A moment hierarchy for spins 1 on a centred cuboctahedron

All 13 sites have spin s = 1. H = Σ J Sᵢ·Sⱼ over 36 bonds:
J = 1 on the path 1–2–…–12, 1–3, 1–6, 1–7, 2–8, 2–9, 3–5, 4–9, 4–10, 5–11, 6–11, 7–12, 8–12, 10–12
J = −1 on 1–13, 2–13, 3–13, 4–13, 5–13, 6–13, 7–13, 8–13, 9–13, 10–13, 11–13, 12–13
It has 1,594,323 states and 48 site symmetries. Enclose its ground-state energy E₀.

Bounds are rounded outwards (lower ones down, upper ones up). Gaps and percentages come from the printed bounds.

Luttinger–Tisza. The matrix J has det(x − J) = x³(x + 2)⁶(x − 2)³(x − 6). Its lowest eigenvalue is −2 (6-fold), so J + μ ⪰ 0 for μ = 2. Then H + ½Σ μSᵢ² is a sum of squares, and E₀ ≥ −½Σ μ s(s+1) = −½(13×2×2) ≥ −26.000. With s² instead, unentangled states have ⟨H⟩ ≥ −13.000.

Or split H into solvable pieces and their symmetry images, and add up the minima. S(A) sums the spins on the sites A:
  0.5 S(1,2,3)² ≥ 0 [8 images]
  −S₁·S₁₃ ≥ −1×1 = −1 [12 images]
Subtract the squares' s(s+1) terms, 12×2 = 24. So E₀ ≥ −12×1 − 24 = −36.

From above, couple spins of sizes a and b to c (a ⊗ b → c), step by step. In a coupled state Sᵢ acts as gᵢS(A) (projection theorem), with g = 1 at first. Joining A to B adds the energy K times the product S(A)·S(B), where K = Σ J gᵢgⱼ over the bonds between them:
  Align S(1,5,8,10) to 4: g = 1/4.
  Align S(2,4) to 2: g = 1/2.
  Align S(3,9) to 2: g = 1/2.
  Align S(6,12) to 2: g = 1/2.
  Align S(7,11) to 2: g = 1/2.
  S(6,12) with S(7,11), 2 ⊗ 2 → 1: product (2 − 6 − 6)/2 = −5, K = 4×1×(1/2)×(1/2) = 1, energy −5; g scales by 1/2 and 1/2.
  S(2,4) with S(3,9), 2 ⊗ 2 → 1: product (2 − 6 − 6)/2 = −5, K = 4×1×(1/2)×(1/2) = 1, energy −5; g scales by 1/2 and 1/2.
  S(1,5,8,10) with S(2,3,4,9), 4 ⊗ 1 → 3: product (12 − 20 − 2)/2 = −5, K = 8×1×(1/4)×(1/4) = 0.5, energy −2.5; g scales by (20 − 5)/12 = 5/4 and −1/4.
  S(1…5,8,9,10) with S(6,7,11,12), 3 ⊗ 1 → 2: product (6 − 12 − 2)/2 = −4, K = 8×1×(1/4)×(5/16) = 0.625, energy −2.5; g scales by (12 − 4)/6 = 4/3 and −1/3.
  S(1…12) with S₁₃, 2 ⊗ 1 → 3: product (12 − 6 − 2)/2 = 2, K = −4×1×(5/12) − 8×1×(−1/12) = −1, energy −2.
So E₀ ≤ −2×5 − 2×2.5 − 2 = −17, with S = 3.

Matrix-product states of spin 3 keeping 10, 30, 100 and 300 multiplets (6 s) certify E₀ ≤ −17.482, −17.798, −17.959 and −18.003. From below, minimize ⟨H⟩ over moments that obey ⟨O†O⟩ ≥ 0 for O in a growing span of operators, and two commutator conditions that any ground state meets. Quadratics are Sᵢ·Sⱼ, Sᵢ×Sⱼ and the symmetric traceless tensors SᵢᵃSⱼᵇ (also with i = j). Gaps are relative to the best trial energy, −18.003:
  the identity and the 13 spins, which is Luttinger–Tisza with the best μ (5 moments, <0.1 s): E₀ ≥ −26.000, gap 44%
  + quadratics on the 36 bonds (62 moments, <0.1 s): E₀ ≥ −20.641, gap 15%
  + quadratics on all 78 pairs (101 moments, 0.2 s): E₀ ≥ −19.655, gap 9.2%
  + ⟨[H, Sᵢ·Sⱼ×Sₖ]⟩ = 0 (101 moments, 0.1 s): E₀ ≥ −19.648, gap 9.1%
  + ⟨[O†, [H, O]]⟩ ≥ 0 (101 moments, 0.4 s): E₀ ≥ −19.421, gap 7.9%
  + Sᵢ(Sⱼ·Sₖ) and Sᵢ·Sⱼ×Sₖ on connected sites (1091 moments, 5 s): E₀ ≥ −18.832, gap 4.6%
So −1.4487 ≤ E₀/13 ≤ −1.3848. Entanglement gains at least −13 + 18.003 = 5.003, and the enclosure's width, 0.829, is 17% of that.

The quadratics gain 6.345 in reaching −19.655. That bound falls to −21.086 (23% of the gain lost) without Sᵢ·Sⱼ, falls to −24.657 (79% of the gain lost) without Sᵢ×Sⱼ and falls to −19.680 (under 1% of the gain lost) without the tensors.

Uncertified mean ⟨Sᵢ·Sⱼ⟩ in the last relaxation (trial state in brackets):
  distance 1: −0.717 (−0.667) on 24 pairs like 1–2, 0.135 (0.167) on 12 pairs like 1–13
  distance 2: 0.134 (0.045) on 24 pairs like 1–4, 0.433 (0.484) on 12 pairs like 1–5, −0.177 (0.021) on 6 pairs like 1–10
The pieces' gap of 100% arises as the trial state's unrounded correlations give 0.5 S(1,2,3)² ≈ 1.00 against 0 and −S₁·S₁₃ ≈ −0.17 against −1.

With ⟨H⟩ at most the trial energy, quadratics and commutators certify that in any ground state ⟨Sᵢ·Sⱼ⟩, averaged over the 12 pairs like 1–13, is in [−0.001, 0.312], which leaves its sign open. Likewise 1.9 ≤ S(S+1) ≤ 27.3, so the total spin is between 1 and 4.